Exactly solvable pieces for the SU(5) Heisenberg model on the J₁–J₂–J₃ triangular lattice, J = (1, 3/4, 3/4)

SU(5) spins, each with five colours, sit on the infinite J₁–J₂–J₃ triangular lattice. Its 2D cell has one site (A), and A(1,0) is A shifted by (1,0) cells. Each cell's nine bonds form three symmetry classes:
class 1, J₁ = 1: A–A(1,0), A–A(0,1), A–A(1,−1) (first neighbours, making a connected net)
class 2, J₂ = 3/4: A–A(1,1), A–A(2,−1), A–A(1,−2) (second neighbours, making separate nets)
class 3, J₃ = 3/4: A–A(2,0), A–A(0,2), A–A(2,−2) (third neighbours, making separate nets)
H = Σ J Pᵢⱼ counts each bond once, and Pᵢⱼ swaps two sites' colours. Bound the ground-state energy per site, e.

Decimal bounds are rounded outwards (lower ones down, upper ones up). Gaps and percentages come from the printed numbers.

Let pₖ be the mean of ⟨P⟩ over class k. The classes have 3, 3 and 3 bonds per site, so e = 3p₁ + (9/4)p₂ + (9/4)p₃. An operator inequality on a small piece, averaged over its symmetry copies, constrains p₁, p₂ and p₃ in any state. Minimizing e under such constraints gives a lower bound. A piece's sites are numbered as listed. The sum C of all swaps within a set equals Σ (column − row) over the boxes of its Young diagram, which has at most five rows, and subsets' diagrams combine by the Littlewood–Richardson rule. Diagrams are given by row lengths, in the order of the C terms.

Single bonds allow −1 ≤ p₁, p₂, p₃ ≤ 1, so e ≥ −15/2, with the optimum p = (−1, −1, −1).

Stars.
(a) On the twelve-arm star {A, A(1,0), A(−1,0), A(0,1), A(0,−1), A(2,0), A(−2,0), A(1,−1), A(−1,1), A(0,2), A(0,−2), A(2,−2), A(−2,2)}, P₁₂+P₁₃+P₁₄+P₁₅+P₁₆+P₁₇+P₁₈+P₁₉+P₁,₁₀+P₁,₁₁+P₁,₁₂+P₁,₁₃ = C(1…13) − C(2…13) has minimum −4, at [3⁴,1] [3⁴] (C = −10, −6), [4,3,3,2,1] [4,3,3,2] (C = −6, −2), [4,4,2,2,1] [4,4,2,2] (C = −4, 0) and others, and next −3. Its six class-1 and six class-3 bonds give 6p₁ + 6p₃ ≥ −4, which the last optimum's −12 violates.
(b) The twelve-arm star {A, A(1,0), A(−1,0), A(0,1), A(0,−1), A(1,1), A(1,−1), A(−1,1), A(−1,−1), A(2,−1), A(−2,1), A(1,−2), A(−1,2)} has the levels of (a). Its six class-1 and six class-2 bonds give 6p₁ + 6p₂ ≥ −4, which the last optimum's −12 violates.
(c) On the 18-arm star {A, A(1,0), A(−1,0), A(0,1), A(0,−1), A(2,0), A(−2,0), A(1,1), A(1,−1), A(−1,1), A(−1,−1), A(0,2), A(0,−2), A(2,−1), A(−2,1), A(1,−2), A(−1,2), A(2,−2), A(−2,2)}, the sum of the 18 swaps = C(1…19) − C(2…19) has minimum −4, at [5,5,4,4,1] [5,5,4,4] (C = 3, 7), [5³,3,1] [5³,3] (C = 5, 9), [6,4³,1] [6,4³] (C = 5, 9) and others, and next −3. Its six class-1, six class-2 and six class-3 bonds give 6p₁ + 6p₂ + 6p₃ ≥ −4, which the last optimum's −18 violates.
By (a), (b) and (c), e = (1/8)(6p₁ + 6p₃) + (1/8)(6p₁ + 6p₂) + (1/4)(6p₁ + 6p₂ + 6p₃) ≥ −1/2 − 1/2 − 1 = −2, now at p = (−2/3, 0, 0).

Simplices.
(d) On the 6-site simplex {A, A(0,1), A(2,0), A(1,1), A(1,−1), A(2,−1)}, the sum of the 15 swaps = C(1…6) has minimum −9, at [2,1⁴], and next −5, at [2,2,1,1]. Its six class-1, six class-2 and three class-3 bonds give 6p₁ + 6p₂ + 3p₃ ≥ −9, which the last optimum's −4 satisfies.
They gain nothing, as p = (−2/3, 0, 0) still satisfies all 19 inequalities kept for these pieces. The others aren't listed here.

Complete multipartite pieces.
(e) On the complete bipartite graph of 2 + 6 sites {A, A(1,1), A(1,0), A(0,1), A(2,0), A(1,−1), A(−1,1), A(0,2)}, P₁₃+P₁₄+P₁₅+P₁₆+P₁₇+P₁₈+P₂₃+P₂₄+P₂₅+P₂₆+P₂₇+P₂₈ = C(1…8) − C(3…8) − C(1,2) has minimum −6, at [2³,1,1] [2³] [1,1] (C = −10, −3, −1), [3,2,1³] [3,2,1] [1,1] (C = −7, 0, −1), [4,1⁴] [4,1,1] [1,1] (C = −4, 3, −1) and others, and next −5. Its eight class-1 and four class-3 bonds give 8p₁ + 4p₃ ≥ −6, which the last optimum's −16/3 satisfies.
They gain nothing, as p = (−2/3, 0, 0) still satisfies all 114 inequalities kept for these pieces. The others aren't listed here.

Pieces with weighted inner bonds gain nothing, as p = (−2/3, 0, 0) still satisfies all 4073 inequalities kept for these pieces, which aren't listed here.

Trial states give upper bounds.
A group of n sites, antisymmetrized in n colours, has P = −1 inside. Between groups of n and m sites with s colours in common, ⟨P⟩ = s/(nm).
Colour {A, A(−1,0), A(0,−1), A(1,−1)} with 1,2,3,4, {A(1,0), A(0,1), A(1,1), A(0,2)} with 1,2,4,5 and {A(0,3), A(1,3), A(0,4), A(1,4)} with 1,2,3,5, and repeat by (2,2) and (2,−4). Then p₁ = (15 × (−1) + 21 × 3/16)/36 = −59/192, p₂ = (3 × (−1) + 30 × 3/16 + 3 × 1/4)/36 = 3/32 and p₃ = 3/16, so e ≤ −37/128 < −0.2890.
Colour {A, A(−1,0), A(0,−1), A(1,−1), A(−1,1)} with 1,2,3,4,5, and repeat by (2,−3) and (1,1). Then p₁ = (7 × (−1) + 8 × 1/5)/15 = −9/25, p₂ = (2 × (−1) + 13 × 1/5)/15 = 1/25 and p₃ = (−1 + 14 × 1/5)/15 = 3/25, so e ≤ −18/25 = −0.72.
Random colours have e = 3/2, and the second state gains 111/50 on that.

Each row keeps the pieces above it, except in the last column. Gaps run from the exact fractions above to the −18/25 of the second state, relative to that gain.
pieces added | inequalities kept for these pieces (the strongest for each left side) | e ≥ | gap | e ≥ from these and single bonds
single bonds | 6 | −7.5000 | 305% | −7.5000
stars | 7 | −2.0000 | 58% | −2.0000
simplices | 19 | −2.0000 | 58% | −4.5000
complete multipartite pieces | 114 | −2.0000 | 58% | −2.8334
pieces with weighted inner bonds | 4073 | −2.0000 | 58% | −3.4175
The last column also rests on:
  12p₁ + 6p₂ + 3p₃ ≥ −9, from equal weights on the 7-site simplex {A, A(1,0), A(−1,0), A(0,1), A(0,−1), A(1,−1), A(−1,1)}
  2p₁ + 4p₂ + 6p₃ ≥ −6, from equal weights on the complete bipartite graph of 2 + 6 sites {A, A(1,0), A(−1,0), A(2,0), A(0,2), A(1,−2), A(−1,2), A(2,−2)}
  10p₁ + 8p₂ + 6p₃ ≥ −8, from equal weights on the complete bipartite graph of 2 + 12 sites {A, A(1,0), A(−1,0), A(0,1), A(0,−1), A(2,0), A(1,1), A(1,−1), A(−1,1), A(0,2), A(2,−1), A(1,−2), A(−1,2), A(2,−2)}
  37p₁ + 23p₂ + 12p₃ ≥ −30, from weights 3 (1–2, 1–3, 1–4, 1–5, 1–6, 1–7, 1–8, 2–3, 2–4, 2–5, 2–6, 2–7, 2–8, 3–4, 3–5, 3–6, 3–7, 3–8, 4–5, 4–6, 4–7, 4–8) and 2 (6–7, 6–8, 7–8) on the 8-site piece {A, A(1,0), A(0,1), A(1,1), A(−1,2), A(2,0), A(1,−1), A(2,−1)}
  37p₁ + 41p₂ + 40p₃ ≥ −58, from weights 12 (5–7, 5–8, 6–7, 6–8), 4 (1–5, 1–6, 1–7, 1–8, 2–5, 2–6, 2–7, 2–8, 3–5, 3–6, 3–7, 3–8, 4–5, 4–6, 4–7, 4–8) and 1 (1–2, 1–3, 1–4, 2–3, 2–4, 3–4) on the 8-site piece {A, A(1,0), A(0,1), A(1,1), A(2,0), A(−1,1), A(1,−1), A(0,2)}
  12p₁ + 8p₂ + 9p₃ ≥ −13, from weights 2 (1–3, 1–4, 1–5, 1–6, 1–7, 1–8, 1–9, 2–3, 2–4, 2–5, 2–6, 2–7, 2–8, 2–9) and 1 (1–2) on the 9-site piece {A, A(2,0), A(1,0), A(0,1), A(1,1), A(1,−1), A(0,2), A(2,−1), A(2,−2)}
  for simplices, e = (9/8)p₃ + (1/4)(6p₁ + 6p₂ + 3p₃) + (1/8)(12p₁ + 6p₂ + 3p₃) ≥ −9/8 − 9/4 − 9/8 = −9/2
  for complete multipartite pieces, e = (1/16)(8p₁ + 4p₃) + (5/48)(2p₁ + 4p₂ + 6p₃) + (11/48)(10p₁ + 8p₂ + 6p₃) ≥ −3/8 − 5/8 − 11/6 = −17/6
  for pieces with weighted inner bonds, e = (3/232)(37p₁ + 23p₂ + 12p₃) + (27/1624)(37p₁ + 41p₂ + 40p₃) + (129/812)(12p₁ + 8p₂ + 9p₃) ≥ −45/116 − 27/28 − 1677/812 = −2775/812
Of the inequalities kept in all rows together, 4202 aren't printed above, as no bound in the table needs them.

So −2.0000 ≤ e ≤ −0.7200. The second state leaves slack 64/25 in (a), 52/25 in (b) and 14/5 in (c). Multiplied by 1/8, 1/8 and 1/4, that is 25%, 20% and 55% of the gap of 32/25. With e ≤ −18/25, single bonds and the lettered inequalities force p₂ ≤ 0.625; p₃ ≤ 0.680.

Varying J₂ alone also uses:
  6p₁ ≥ −4, from equal weights on the six-arm star {A, A(1,0), A(−1,0), A(0,1), A(0,−1), A(1,−1), A(−1,1)}
  6p₂ ≥ −4, from equal weights on the six-arm star {A, A(1,1), A(−1,−1), A(2,−1), A(−2,1), A(1,−2), A(−1,2)}
The bound is then a broken line:
J₂ | optimal p | e ≥
0 to 1 | (−2/3, 0, 0) | −2
1 to 2 | (0, −2/3, 0) | −2J₂